Does a stack of two dielectric layers reflect at every angle up to 90°?

An infinite stack of period 1 has thicknesses d = 0.4 and 0.6 and permittivities ε = 2.5 and 16. Let ν be the period over the vacuum wavelength, and λ = (2πν)². Light that has angle θ in vacuum obeys −(p u′)′ = λ w u, with p = 1 and w = ε − sin²θ for TE waves, or p = 1/ε and w = 1 − sin²θ/ε for TM waves. The first gap runs from ν₁ to ν₂. Is any frequency in it for both polarizations and all θ ≤ 90°?

Bounds are rounded outwards (lower ones down, upper ones up). Percentages come from the printed numbers.

As θ grows w falls, so by min–max every edge rises, and only ν₂ at 0° and ν₁ at 90° matter. At 0° the two polarizations have the same bands, so start there with TE. The edges are the two lowest antiperiodic eigenvalues λⱼ = 1/xⱼ, and by Hadamard's theorem the period's transfer matrix has (2 + tr T)/4 = Π(1 − λxⱼ). A layer with r = d/p, m = wd and φ² = λrm multiplies (u, pu′) by [[cos φ, r sin φ/φ], [−λm sin φ/φ, cos φ]]. The running product T is a power series with exact rational coefficients, shown here cut short and rounded:

through layer | r | m | T₁₁ | T₁₂ | T₂₁ | T₂₂
1 | 0.4 | 1 | 1 − 0.2λ + 0.0066667λ² | 0.4 − 0.026667λ | −λ + 0.066667λ² | 1 − 0.2λ + 0.0066667λ²
2 | 0.6 | 9.6 | 1 − 3.68λ + 2.5811λ² | 1 − 1.8747λ | −10.6λ + 14.083λ² | 1 − 6.92λ + 5.9075λ²

The full, unrounded product has
(2 + tr T)/4 ≈ 1 − 2.65 λ + 2.12213 λ² − 0.660008 λ³ + 0.108911 λ⁴ − 0.0111465 λ⁵ + …

The xⱼ are the Green's operator's eigenvalues, all positive, and Newton's identities give its traces sₙ = Σ xⱼⁿ:
s₁ = Σr Σm/4 = 1×10.6/4 = 2.65
s₂ ≈ 2.65 s₁ − 2.12213 × 2 ≈ 2.77824
s₃ ≈ 2.65 s₂ − 2.12213 s₁ + 0.660008 × 3 ≈ 3.71872
s₄ ≈ 2.65 s₃ − 2.12213 s₂ + 0.660008 s₁ − 0.108911 × 4 ≈ 5.27220
s₅ ≈ 2.65 s₄ − 2.12213 s₃ + 0.660008 s₂ − 0.108911 s₁ + 0.0111465 × 5 ≈ 7.68050

Since x₁ ≤ s₁, ν₁ ≥ 0.0977 (Lyapunov, Krein). The ratio sₙ/sₙ₋₁ bounds x₁ from below, being a weighted mean of the xⱼ. Likewise the roots of (s₃ − xs₂)(s₅ − xs₄) = (s₄ − xs₃)² are Ritz values, and bound x₁ and x₂ from below. From these s₂ to s₅, x² − 2.1164x + 0.93522 ≈ 0, so x₁ ≥ 1.4878 and x₂ ≥ 0.628. Each leaves less of s₅ for the other: x₁⁵ + x₂⁵ ≤ s₅, with x₂ ≤ x₁, gives x₁ ≤ 1.4996 and x₂ ≤ 0.829. The exact traces confirm all four. Without rounding, in terms of ν = 1/(2π√x), and ending at other traces, against a true gap of about 0.057826 (uncertified, from the roots of 2 + tr T):

last trace | ν₁ | ν₂ | share of the gap proved
1 | ≥ 0.0977 | ≥ 0.138 | none
2 | [0.123, 0.156] | ≥ 0.146 | none
3 | [0.1278, 0.1376] | ≥ 0.151 | 23.2%
4 | [0.1293, 0.1328] | [0.159, 0.309] | 45.3%
5 | [0.12996, 0.13048] | [0.174, 0.201] | 75.3%
6 | [0.130113, 0.130155] | [0.1850, 0.1898] | 94.8%
7 | [0.1301259, 0.1301291] | [0.18746, 0.18822] | 99.1%
8 | [0.1301269, 0.1301272] | [0.18787, 0.18800] | 99.9%
9 | [0.1301270, 0.1301271] | [0.187940, 0.187960] | 99.98%

For TM at 90°:

through layer | r | m | T₁₁ | T₁₂ | T₂₁ | T₂₂
1 | 1 | 0.24 | 1 − 0.12λ + 0.0024λ² | 1 − 0.04λ | −0.24λ + 0.0096λ² | 1 − 0.12λ + 0.0024λ²
2 | 9.6 | 0.5625 | 1 − 5.124λ + 3.7072λ² | 10.6 − 12.532λ | −0.8025λ + 1.2314λ² | 1 − 3.3825λ + 2.0702λ²

The full, unrounded product has
(2 + tr T)/4 ≈ 1 − 2.126625 λ + 1.444328 λ² − 0.3857820 λ³ + 0.05481698 λ⁴ − 0.004832364 λ⁵ + …

s₁ = Σr Σm/4 = 10.6×0.8025/4 = 2.126625
s₂ ≈ 2.126625 s₁ − 1.444328 × 2 ≈ 1.633878
s₃ ≈ 2.126625 s₂ − 1.444328 s₁ + 0.3857820 × 3 ≈ 1.560448
s₄ ≈ 2.126625 s₃ − 1.444328 s₂ + 0.3857820 s₁ − 0.05481698 × 4 ≈ 1.559778
s₅ ≈ 2.126625 s₄ − 1.444328 s₃ + 0.3857820 s₂ − 0.05481698 s₁ + 0.004832364 × 5 ≈ 1.601172

From these s₂ to s₅, x² − 1.60515x + 0.578367 ≈ 0, so x₁ ≥ 1.0590 and x₂ ≥ 0.546. Then x₁ ≤ 1.0920 and x₂ ≤ 0.770. The exact traces confirm all four. Without rounding, in terms of ν = 1/(2π√x), and ending at other traces, against a true gap of about 0.041264:

last trace | ν₁ | ν₂ | share of the gap proved
1 | ≥ 0.109 | ≥ 0.154 | none
2 | [0.140, 0.182] | ≥ 0.167 | none
3 | [0.147, 0.163] | ≥ 0.169 | 14.5%
4 | [0.1505, 0.1585] | [0.172, 0.383] | 32.7%
5 | [0.1523, 0.1547] | [0.181, 0.216] | 63.7%
6 | [0.15307, 0.15335] | [0.1911, 0.1971] | 91.5%
7 | [0.153169, 0.153195] | [0.19391, 0.19481] | 98.7%
8 | [0.1531788, 0.1531811] | [0.19436, 0.19450] | 99.8%
9 | [0.1531796, 0.1531799] | [0.194432, 0.194452] | 99.97%

So ν₁ at 90° lies in [0.1531796, 0.1531799] for TM, and nine traces likewise put it in [0.13474, 0.13475] for TE, against [0.187940, 0.187960] for ν₂ at 0°. Hence 0.1531799 < ν < 0.187940 is in the gap throughout, which is 60% of the gap proved at 0°.